A one-dimensional mixture of one Bose gas and one Fermi gas with contact repulsion

Spinless particles fill an infinite line, with ħ = 1, total density 1 and pair potentials λc δ(x − x′). We bound the ground-state energy per particle, E, at λ = 0.05, 0.2, 0.5 and 5.

Species | Density | Mass | c with A | c with B
A (boson) | 0.8 | 1 | 3 | 2
B (fermion) | 0.2 | 1 | 2 | –

Bounds on E and e(γ) are rounded outwards (lower ones down, upper ones up). Gaps come from the printed numbers.

A Lieb–Liniger gas of density n, inverse mass μ and coupling g has the energy density μn³e(γ)/2, with γ = g/(μn). Here e rises from γ at weak coupling to π²/3, and is enclosed from its integral equation, at the unrounded γ. The lowest state of any symmetry is bosonic, so this is a lower bound for any set of species that share μ and g. Split H into such pieces, where the μ's of those that hold a species add to at most its 1/mass, and the g's of those that hold a pair to at most its λc. The pieces' energies add to a lower bound. Like fermions never meet, so their coupling counts as ∞.

λ | Piece | n | μ | g | γ | e(γ) ≥ | Energy
0.05 | AB | 1 | 0.34 | 0.1 | 0.294 | 0.2319 | 0.03942
0.05 | A | 0.8 | 0.66 | 0.05 | 0.0947 | 0.08291 | 0.01401
0.05 | B | 0.2 | 0.66 | ∞ | ∞ | 3.289 | 0.00868
So E ≥ 0.0621.
0.2 | AB | 1 | 0.65 | 0.4 | 0.615 | 0.4347 | 0.14128
0.2 | A | 0.8 | 0.35 | 0.2 | 0.714 | 0.4906 | 0.04396
0.2 | B | 0.2 | 0.35 | ∞ | ∞ | 3.289 | 0.00460
So E ≥ 0.1898.
0.5 | AB | 1 | 0.71 | 1 | 1.41 | 0.8243 | 0.2926
0.5 | A | 0.8 | 0.29 | 0.5 | 2.16 | 1.102 | 0.0818
0.5 | B | 0.2 | 0.29 | ∞ | ∞ | 3.289 | 0.0038
So E ≥ 0.378.
5 | AB | 1 | 0.96 | 10 | 10.4 | 2.339 | 1.1227
5 | A | 0.8 | 0.04 | 5 | 156 | 3.207 | 0.0328
5 | B | 0.2 | 0.04 | ∞ | ∞ | 3.289 | 0.0005
So E ≥ 1.156.

From above, a group of species shares one Lieb–Liniger wavefunction, with μ averaged over its particles and g over its pairs. Groups that overlap are independent, and add the mean field λc n n′ for each two of their species. Separate domains divide the line; n is then the density inside one, and its energy is weighted by its share.

λ | Group | Domain (share) | n | μ | g | γ | e(γ) ≤ | Energy
0.05 | A | 1 (1) | 0.8 | 1 | 0.15 | 0.188 | 0.1554 | 0.03978
0.05 | B | 1 (1) | 0.2 | 1 | ∞ | ∞ | 3.290 | 0.01316
Mean field adds 0.01600, so E ≤ 0.0690.
0.2 | A | 1 (1) | 0.8 | 1 | 0.6 | 0.750 | 0.5103 | 0.13064
0.2 | B | 1 (1) | 0.2 | 1 | ∞ | ∞ | 3.290 | 0.01316
Mean field adds 0.06400, so E ≤ 0.2078.
0.5 | A | 1 (1) | 0.8 | 1 | 1.5 | 1.88 | 1.007 | 0.2578
0.5 | B | 1 (1) | 0.2 | 1 | ∞ | ∞ | 3.290 | 0.0132
Mean field adds 0.1600, so E ≤ 0.431.
5 | A | 1 (0.78) | 40/39 | 1 | 15 | 14.6 | 2.5574 | 1.0761
5 | B | 2 (0.22) | 10/11 | 1 | ∞ | ∞ | 3.2899 | 0.2719
So E ≤ 1.348.

Method | λ = 0.05 | λ = 0.2 | λ = 0.5 | λ = 5
E ≥, pieces of one species (0.02 s per λ) | 0.0529 | 0.1437 | 0.270 | 0.702
E ≥, pieces of up to two species (0.02 s) | 0.0621 | 0.1898 | 0.378 | 1.156
E ≤, all independent | 0.0690 | 0.2078 | 0.431 | 2.303
E ≤, one group | 1.6450 | 1.6450 | 1.645 | 1.645
E ≤, all apart | 0.1366 | 0.3202 | 0.554 | 1.348
E ≤, best grouping | 0.0690 | 0.2078 | 0.431 | 1.348
best gap/upper bound | 10% | 8.7% | 12% | 14%